Onsager's lower bound for Tl²⁺

The thallium ion Tl²⁺ has 79 electrons and a fixed nucleus, with H = Σᵢ(−½∇ᵢ² − 81/rᵢ) + W (continuum, nonrelativistic, atomic units), where W sums 1/rᵢⱼ over 3081 pairs. Bound its lowest energy E by replacing W with a one-electron potential.

Bounds are rounded outwards (lower ones down, upper ones up). Gaps and percentages come from the printed numbers.

The Hartree–Fock determinant [Xe] 4f¹⁴ 5d¹⁰ 6s ²S gives E ≤ −18961. Its repulsion, 7178, is a spherical Hartree energy of 7530 less X = 352 for exchange and self-interaction. Dropping W leaves hydrogenic shells with 2, 8, 18, 32 and 19 electrons, so E ≥ −81²(2/2 + 8/8 + 18/18 + 32/32 + 19/50) ≥ −28738.

Smear each electron into a unit cloud ∝ exp(−|x − xᵢ|²/s²). By Newton's theorem two clouds repel by at most 1/rᵢⱼ, and the 79 clouds minus any screening charge σ have positive Coulomb energy, a square that we drop. If σ is a sum of Gaussians with charges q and radii a,

W ≥ Σᵢu(rᵢ) − D,  u(r) = Σq erf(r/√(a² + s²))/r − 1/(√(2π)s),  D = ΣΣqq′/√(π(a² + a′²)).

The electrons are now independent, so E is at least the sum of the 79 lowest levels of −½∇² − 81/r + u, less D. One Gaussian, with q = 59.7, a = 0.23 and s = 0.064, makes u = 59.7 erf(r/√0.056996)/r − 1/(0.064√(2π)) and D = 59.7²/(0.23√(2π)) ≤ 6182.03. Sturm counts bound the levels from below, per electron: 1s² −3005.33, 2s² −554.33, 2p⁶ −551.51, 3s² −133.95, 3p⁶ −129.01, 3d¹⁰ −118.35, 4s² −42.21, 4p⁶ −38.84, 4d¹⁰ −31.81, 5s² −24.27, 5p⁶ −22.95, 4f¹⁴ −21.58, 5d¹⁰ −20.33, 6s −17.15, so E ≥ −13998.21 − 6182.03 ≥ −20181.

Mean radii run from 0.019 to 2.6, so let each electron take, at each r, the allowed s that makes u largest. Each row refits the parameters (the first four rows start from the later ones), and its gap is measured from −18961.

Gaussians in σ | total charge | allowed widths | E ≥ | gap | gap/X | seconds
1 | 59.7 | 0.064 | −20181 | 1220 | 3.47 | 0.7
5 | 77.88 | 0.05 | −19706 | 745 | 2.12 | 0.8
4 | 78.8 | 0.03, 0.11 | −19441 | 480 | 1.36 | 0.9
5 | 78.6 | 0.022, 0.054, 0.15 | −19375 | 414 | 1.18 | 1
1 | 58.4 | all | −19948 | 987 | 2.80 | 0.5
2 | 71.2 | all | −19378 | 417 | 1.18 | 0.7
3 | 75.5 | all | −19318 | 357 | 1.01 | 2
4 | 78.3 | all | −19303 | 342 | 0.972 | 2
5 | 78.6 | all | −19301 | 340 | 0.966 | 3

Of the first row's gap, more Gaussians alone remove 39%, free widths alone 19%, and both 72%.

With the single width 0.05, (q, a) = (0.78, 0.05), (4.8, 0.063), (16.4, 0.12), (34.4, 0.35), (21.5, 1) gives D ≤ 7045.01 and, per electron, the lower bounds 1s² −2935.60, 2s² −508.53, 2p⁶ −499.47, 3s² −124.33, 3p⁶ −117.00, 3d¹⁰ −100.25, 4s² −32.78, 4p⁶ −29.29, 4d¹⁰ −22.15, 4f¹⁴ −12.18, 5s² −12.07, 5p⁶ −10.91, 5d¹⁰ −9.02, 6s −8.85, so E ≥ −12660.21 − 7045.01 ≥ −19706.

The last row's (q, a) = (1.6, 0.018), (5.8, 0.05), (15.3, 0.13), (33, 0.34), (22.9, 0.97) gives D ≤ 7462.48 (the unrounded sum of self-energies near 56.7, 268, 718, 1278, 216 and cross terms near 197, 210, 175, 42.6, 719, 628, 154, 1565, 404, 830). At a few radii, with one term for each Gaussian and the smeared electron's self-energy last, adding the terms as rounded:

r | best s | u(r) | screened charge 81 − ru
0.01 | 0.013 | 76 + 125 + 132 + 109 + 27 − 31 = 438 | 76.6
0.03 | 0.018 | 48 + 111 + 129 + 109 + 27 − 22 = 402 | 68.9
0.1 | 0.038 | 16.0 + 56.6 + 107.6 + 105.8 + 26.5 − 10.5 = 302.0 | 50.8
0.3 | 0.089 | 5.3 + 19.3 + 50.6 + 85.0 + 25.7 − 4.5 = 181.4 | 26.6
1 | 0.31 | 1.60 + 5.80 + 15.30 + 32.93 + 19.12 − 1.29 = 73.46 | 7.5
3 | 1.2 | 0.53 + 1.93 + 5.10 + 10.99 + 7.59 − 0.33 = 25.81 | 3.6

Its lowest levels, beside those of the bare nucleus:

subshell | electrons | −81²/2n² | level ≥ | running sum
1s | 2 | −3281 | −2857.46 | −5714.92
2s | 2 | −820 | −485.54 | −6686.00
2p | 6 | −820 | −469.06 | −9500.36
3s | 2 | −365 | −117.14 | −9734.64
3p | 6 | −365 | −109.01 | −10388.70
3d | 10 | −365 | −93.49 | −11323.60
4s | 2 | −205 | −27.06 | −11377.72
4p | 6 | −205 | −23.41 | −11518.18
4d | 10 | −205 | −16.55 | −11683.68
4f | 14 | −205 | −7.13 | −11783.50
5s | 2 | −131 | −5.27 | −11794.04
5p | 6 | −131 | −4.00 | −11818.04
5d | 10 | −131 | −1.91 | −11837.14
6s | 1 | −91.1 | −1.19 | −11838.33

So E ≥ −11838.33 − 7462.48 ≥ −19301, and the gap of 340 is 1.8% of the upper bound's size and 4.7% of the repulsion. Deleting each Gaussian in turn, without refitting, costs 63, 388, 1165, 1818 and 258.

Evaluating each step in the determinant splits the gap (uncertified):

source | first row | last row
smearing | 483 | 147
square: clouds about their mean | 278 | 188
square: that mean minus σ | 352 | 1
the rest: orbital relaxation, mesh and rounding | 107 | 4

The hole energy, u minus the potential of σ, stands in for exchange. Per electron:

orbital | ⟨r⟩ | s there | exchange | hole energy | ratio
1s | 0.019 | 0.015 | −28.4 | −42.9 | 1.5
2s | 0.079 | 0.032 | −11.7 | −20.3 | 1.7
2p | 0.066 | 0.029 | −11.7 | −22.6 | 1.9
3s | 0.20 | 0.064 | −5.93 | −10.8 | 1.8
3p | 0.19 | 0.061 | −5.80 | −11.3 | 1.9
3d | 0.16 | 0.053 | −5.63 | −11.9 | 2.1
4s | 0.43 | 0.12 | −3.15 | −5.67 | 1.8
4p | 0.44 | 0.12 | −2.99 | −5.70 | 1.9
4d | 0.44 | 0.12 | −2.71 | −5.59 | 2.1
4f | 0.46 | 0.13 | −2.22 | −5.23 | 2.4
5s | 0.98 | 0.31 | −1.20 | −2.37 | 2.0
5p | 1.1 | 0.35 | −1.05 | −2.20 | 2.1
5d | 1.3 | 0.42 | −0.723 | −1.73 | 2.4
6s | 2.6 | 1.0 | −0.245 | −0.672 | 2.7

Summed over the determinant's electrons, hole energies overshoot exchange by 29, 83, 105, 92, 19 and 0.43 in shells n = 1, 2, 3, 4, 5 and 6. The gap is 376 times the 6s orbital's binding energy, 0.905, far too coarse for ionization energies.